Where Temple's bound loses for ¹Σ⁺, ³Σ⁺ and ³Π in two electrons on charges 5/2 and 1 at R = 1.25 bohr

Two electrons move in the continuum around fixed point charges: X(1) and X(2) are a distance R apart, where R = 1.25. In atomic units Ĥ = h₁ + h₂ + 1/r₁₂, with h = −∇²/2 − (5/2)/r_X(1) − 1/r_X(2). Energies omit the Coulomb energy among the centres, (5/2)/1.25 = 2. The point group is C∞v, of whose rotations about the z axis only multiples of 45° are used to sort the states. In each of the sectors ¹Σ⁺ (totally symmetric), ³Σ⁺ and ³Π (transforming like x), the levels are E₀ ≤ E₁ ≤ …, with each multiplet counted once. How is a trial function's residual spread over kinetic energy, and what does weighting it gain?

Bounds are rounded outwards (lower ones and ρ down, upper ones up), and gaps and percentages come from the printed numbers. Gaps, w and w·m are rounded up, and shares of ‖r‖² down.

Certified lower bounds on the levels of h include −3.948 (1σ), −1.814 (2σ), −1.333 (1π), −1.186 (3σ), −0.739 (4σ), −0.692 (2π) and −0.622 (3π). Their sums bound the levels of Ĥ, as the repulsion is positive. Bazley's projection, 1/r₁₂ ≥ (Q r₁₂ Q)⁻¹ with Q spanned by the pairs of 45 orbitals, restores part of it:

sector | some low configurations without repulsion | Bazley's E₀ ≥ | Bazley's E₁ ≥
¹Σ⁺ | (1σ)² −7.896, 1σ 2σ −5.762, 1σ 3σ −5.134 | −6.561 | −4.972
³Σ⁺ | 1σ 2σ −5.762, 1σ 3σ −5.134, 1σ 4σ −4.687 | −5.116 | −4.644
³Π | 1σ 1π −5.281, 1σ 2π −4.640, 1σ 3π −4.570 | −4.699 | −4.307

For a normalized ψ of K symmetrized correlated Gaussians, λ = ⟨Ĥ⟩ is an upper bound and r = (Ĥ − λ)ψ is the residual. If λ < ρ ≤ E₁, then (Ĥ − E₀)(Ĥ − ρ) ≥ 0, which gives Temple's E₀ ≥ λ − ‖r‖²/(ρ − λ). Even with half its kinetic energy, h is certified to stay above −7.2. So with T the electrons' kinetic energy and any s > 0, Ĥ + c ≥ (T + s)/2 for c = 14.4 + s/2. Dividing the product by Ĥ + c discounts the residual's short wavelengths, and gives the weighted bound E₀ ≥ λ − μ(ρ + c)/(ρ − λ) for a certified μ ≥ 2⟨r|(T + s)⁻¹|r⟩. Both norms are rounded up far enough to cover the rounding of λ.

Both norms come from m(t) = ⟨r|exp(−tT)|r⟩, in which kinetic energies above about 1/t are damped: ‖r‖² = m(0), and μ must be at least 2∫exp(−st)m(t)dt over t > 0. That integrand is convex, so trapezoids overestimate it, and any μ ≥ Σ w·m will do. The weight w is exp(−st) times the lengths of the intervals beside t, with 2/s for the unbounded one. Each sector's first table has m for several bases, and that sum for the largest, all rounded up. Its second compares some smaller bases' gaps with their error, estimated by the height δ of their λ above the best one.

¹Σ⁺ has ρ = −4.972, s = 5 and c = 16.9:

t | m, K = 16 | m, K = 64 | m, K = 256 | w | w·m
0 | 3.78 | 0.483 | 0.138 | 2.00×10⁻⁷ | 2.76×10⁻⁸
2×10⁻⁷ | not computed | not computed | 0.0235 | 1.00×10⁻⁶ | 2.35×10⁻⁸
1×10⁻⁶ | not computed | not computed | 0.00352 | 4.80×10⁻⁶ | 1.69×10⁻⁸
5×10⁻⁶ | not computed | 0.0753 | 0.000479 | 1.90×10⁻⁵ | 9.11×10⁻⁹
2×10⁻⁵ | not computed | 0.0364 | 0.000178 | 9.50×10⁻⁵ | 1.70×10⁻⁸
0.0001 | 1.07 | 0.0111 | 7.40×10⁻⁵ | 0.000480 | 3.56×10⁻⁸
0.0005 | 0.346 | 0.00303 | 3.02×10⁻⁵ | 0.00190 | 5.74×10⁻⁸
0.002 | 0.136 | 0.00105 | 1.20×10⁻⁵ | 0.00941 | 1.13×10⁻⁷
0.01 | 0.0293 | 0.000239 | 3.11×10⁻⁶ | 0.0457 | 1.43×10⁻⁷
0.05 | 0.00527 | 4.26×10⁻⁵ | 4.60×10⁻⁷ | 0.148 | 6.81×10⁻⁸
0.2 | 0.000952 | 6.78×10⁻⁶ | 5.39×10⁻⁸ | 0.203 | 1.10×10⁻⁸

The sum is at most 5.23×10⁻⁷. With μ = 5.23×10⁻⁷ and λ = −6.49668361 the gap is 5.23×10⁻⁷·11.928/1.52468361 ≤ 0.00000410, against Temple's 0.138/1.52468361 ≤ 0.0906. So E₀ ∈ [−6.49668771, −6.49668361].

K | λ | δ | ‖r‖² | μ | Temple gap/δ | weighted gap/δ
4 | −6.436 | 0.0607 | 11.9 | 0.110 | 134 | 15
8 | −6.482 | 0.0147 | 6.21 | 0.0273 | 280 | 15
16 | −6.4945 | 0.00218 | 3.78 | 0.00515 | 1139 | 19
32 | −6.49642 | 0.000264 | 1.71 | 0.000608 | 4249 | 18
64 | −6.496665 | 1.86×10⁻⁵ | 0.483 | 4.69×10⁻⁵ | 17032 | 20

³Σ⁺ has ρ = −4.644, s = 5 and c = 16.9:

t | m, K = 16 | m, K = 64 | m, K = 256 | w | w·m
0 | 3.86 | 0.717 | 0.139 | 1.00×10⁻⁶ | 1.39×10⁻⁷
1×10⁻⁶ | not computed | not computed | 0.0102 | 5.00×10⁻⁶ | 5.10×10⁻⁸
5×10⁻⁶ | not computed | not computed | 0.00208 | 1.90×10⁻⁵ | 3.96×10⁻⁸
2×10⁻⁵ | not computed | 0.0849 | 0.000704 | 9.50×10⁻⁵ | 6.69×10⁻⁸
0.0001 | 1.70 | 0.0270 | 0.000269 | 0.000480 | 1.30×10⁻⁷
0.0005 | 0.685 | 0.00833 | 0.000116 | 0.00190 | 2.21×10⁻⁷
0.002 | 0.263 | 0.00302 | 4.86×10⁻⁵ | 0.00941 | 4.58×10⁻⁷
0.01 | 0.0699 | 0.000981 | 1.35×10⁻⁵ | 0.0457 | 6.17×10⁻⁷
0.05 | 0.0162 | 0.000241 | 1.77×10⁻⁶ | 0.148 | 2.62×10⁻⁷
0.2 | 0.00261 | 3.26×10⁻⁵ | 1.50×10⁻⁷ | 0.203 | 3.05×10⁻⁸

The sum is at most 2.02×10⁻⁶. With μ = 2.02×10⁻⁶ and λ = −5.1103713 the gap is 2.02×10⁻⁶·12.256/0.4663713 ≤ 0.0000531, against Temple's 0.139/0.4663713 ≤ 0.299. So E₀ ∈ [−5.1104244, −5.1103713].

K | λ | δ | ‖r‖² | μ | Temple gap/δ | weighted gap/δ
2 | −4.873 | 0.237 | 12.8 | 0.282 | 236 | 64
4 | −5.004 | 0.106 | 9.14 | 0.111 | 240 | 36
8 | −5.078 | 0.0324 | 6.83 | 0.0525 | 486 | 46

³Π has ρ = −4.307, s = 5 and c = 16.9 (its Gaussians also reach ³Φ, which Bazley's bound puts above −4.258):

t | m, K = 16 | m, K = 64 | m, K = 256 | w | w·m
0 | 2.76 | 0.583 | 0.149 | 1.00×10⁻⁶ | 1.49×10⁻⁷
1×10⁻⁶ | not computed | not computed | 0.0152 | 5.00×10⁻⁶ | 7.60×10⁻⁸
5×10⁻⁶ | not computed | not computed | 0.00384 | 1.90×10⁻⁵ | 7.30×10⁻⁸
2×10⁻⁵ | not computed | 0.0540 | 0.00141 | 9.50×10⁻⁵ | 1.34×10⁻⁷
0.0001 | 0.895 | 0.0183 | 0.000517 | 0.000480 | 2.49×10⁻⁷
0.0005 | 0.229 | 0.00675 | 0.000212 | 0.00190 | 4.03×10⁻⁷
0.002 | 0.0707 | 0.00215 | 8.99×10⁻⁵ | 0.00941 | 8.46×10⁻⁷
0.01 | 0.0219 | 0.000572 | 2.76×10⁻⁵ | 0.0457 | 1.27×10⁻⁶
0.05 | 0.00530 | 0.000124 | 5.87×10⁻⁶ | 0.148 | 8.69×10⁻⁷
0.2 | 0.00105 | 1.99×10⁻⁵ | 1.03×10⁻⁶ | 0.203 | 2.10×10⁻⁷

The sum is at most 4.28×10⁻⁶. With μ = 4.28×10⁻⁶ and λ = −4.693764 the gap is 4.28×10⁻⁶·12.593/0.386764 ≤ 0.000140, against Temple's 0.149/0.386764 ≤ 0.386. So E₀ ∈ [−4.693904, −4.693764].

K | λ | δ | ‖r‖² | μ | Temple gap/δ | weighted gap/δ
2 | −4.555 | 0.139 | 10.8 | 0.205 | 313 | 75
4 | −4.650 | 0.0438 | 7.70 | 0.0661 | 513 | 55
8 | −4.682 | 0.0118 | 4.65 | 0.0168 | 1051 | 48
16 | −4.6916 | 0.00216 | 2.76 | 0.00382 | 3322 | 58

At most 2.72 m(t) of ‖r‖² can lie at kinetic energies T < 1/t, so the rest lies higher. That share is shown for the largest basis, using a lower bound on its ‖r‖². The table also gives the factors by which the error and the two norms fall as K grows, and the enclosure's width relative to the ionization energy (the ion's ground energy, from a separate trial function, less this level's upper bound: −3.947 + 6.496 = 2.549 for ¹Σ⁺, −3.947 + 5.110 = 1.163 for ³Σ⁺, −3.947 + 4.693 = 0.746 for ³Π).

sector | share of ‖r‖² | K | δ falls by | μ by | ‖r‖² by | width | seconds for the largest basis
¹Σ⁺ | 1 − 2.72·0.00352/0.137 ≥ 93% at T > 1000000 | 16 → 64 | 117 | 110 | 7.8 | 0.00016% | 47
³Σ⁺ | 1 − 2.72·0.0102/0.138 ≥ 79% at T > 1000000 | 2 → 8 | 7.3 | 5.4 | 1.9 | 0.0046% | 45
³Π | 1 − 2.72·0.0152/0.147 ≥ 71% at T > 1000000 | 4 → 16 | 20 | 17 | 2.8 | 0.019% | 62